Quantum Max Cut on a trivalent cage of 1 triangle, 3 quadrilaterals and 3 pentagons

On 10 qubits, hᵢⱼ = (1 − SWAPᵢⱼ)/2 projects on a singlet. Bound the top eigenvalue λ of Σ hᵢⱼ over the 15 edges 1–2, 1–5, 1–6, 2–3, 2–8, 3–4, 3–9, 4–5, 4–10, 5–6, 6–7, 7–8, 7–10, 8–9, 9–10.

Bounds are rounded outwards (lower ones down, upper ones up). Percentages come from the printed bounds, and the share of λ that the matching achieves is rounded down.

Any state's score bounds λ from below. A maximum cut, {1,3,6,8,10} | {2,4,5,7,9}, misses 1–6, 4–5, and scores 13/2 as a product state. Singlets on the matching 1–5, 2–8, 3–9, 4–10, 6–7 leave 1/4 on the other edges, and score 5 + 10/4 = 7.5.

From above, a star of d edges has Σh ≤ (d+1)/2, so the positive parts of 2⟨h⟩ − 1 form a fractional matching. Its dual, yᵢ + yⱼ ≥ 1 with y = 1/2 on every vertex, gives λ ≤ (15 + 5)/2 = 10.

Squares of Hermitian operators are nonnegative, and expand by h² = h and {hᵢⱼ, hᵢₖ} = (hᵢⱼ + hᵢₖ − hⱼₖ)/2. Images are under the 6 symmetries generated by (3 8)(4 7)(5 6) and (1 5)(2 4)(8 10).
  (2 − (h₁,₂ + h₂,₃ + h₂,₈))² = 4 − 2(h₁,₂ + h₂,₃ + h₂,₈) − 0.5(h₁,₃ + h₁,₈ + h₃,₈), weight 3, 3 images
  (2 − (h₃,₉ + h₈,₉ + h₉,₁₀))² = 4 − 2(h₃,₉ + h₈,₉ + h₉,₁₀) − 0.5(h₃,₈ + h₃,₁₀ + h₈,₁₀), weight 3
  (3 − 2(h₁,₅ + h₁,₆ + h₅,₆))² = 9 − 6(h₁,₅ + h₁,₆ + h₅,₆), weight 1
The weighted sum is ≥ 0, with constant 3×3×4 + 3×4 + 9 = 57. Dropping non-edges, each coefficient of −h should reach 6:
  1–2, 4–5, 6–7: 3×2 = 6
  1–5, 1–6, 5–6: 6
  2–3, 2–8, 3–4, 4–10, 7–8, 7–10: 3×2 = 6
  3–9, 8–9, 9–10: 3×2 = 6
So λ ≤ 57/6 = 9.5.

Diagonalization certifies 8.79532 ≤ λ ≤ 8.79533. Measured from the lower end, the stars are 14% off and these squares 8.0%. At level k of a hierarchy, a semidefinite program finds the best sum of squares of degree-k polynomials in Paulis or swaps:
  Pauli level 1 (12 moments): λ ≤ 12.4969, 42% off
  swap level 1 (132 moments): λ ≤ 9.1254, 3.8% off
  Pauli level 2 (132 moments, 0.1 s): λ ≤ 8.9121, 1.3% off
  swap level 1 plus products of two edges (471 moments, 0.6 s): λ ≤ 8.79627, 0.011% off

Uncertified ⟨h⟩ at swap level 1 (in brackets, one of several top eigenstates, symmetrized), for one edge of each symmetry class: 0.65 (0.54) on 1–2, 0.50 (0.49) on 1–5, 0.62 (0.63) on 2–3, 0.65 (0.64) on 3–9. The relaxation puts 7.549 on the 21 pairs within {2,3,4,7,8,9,10}, where a total spin ≥ 1/2 allows (7 − 1)(7 + 3)/8 = 7.5. That constraint alone gives 9.1194, closing 2% of the gap.

Total spin 5 scores 0. For each lower total spin S, the top eigenvalue, and its bound from swap level 1 with ⟨hS²⟩ = S(S+1)⟨h⟩ imposed:
  S = 4, irrep [9,1], dimension 10 − 1 = 9: x/2 ≈ 2.855, where x³ − 10x² + 28x − 20 = 0; bound 2.891
  S = 3, irrep [8,2], dimension 45 − 10 = 35: 5.148; bound 5.466
  S = 2, irrep [7,3], dimension 120 − 45 = 75: 7.020; bound 7.424
  S = 1, irrep [6,4], dimension 210 − 120 = 90: 8.267; bound 8.670
  S = 0, irrep [5,5], dimension 252 − 210 = 42: 8.795; bound 9.050
Only S = 0 has a bound reaching λ.

By the printed squares alone, the matching achieves 7.5/9.5 ≥ 78.9% of λ.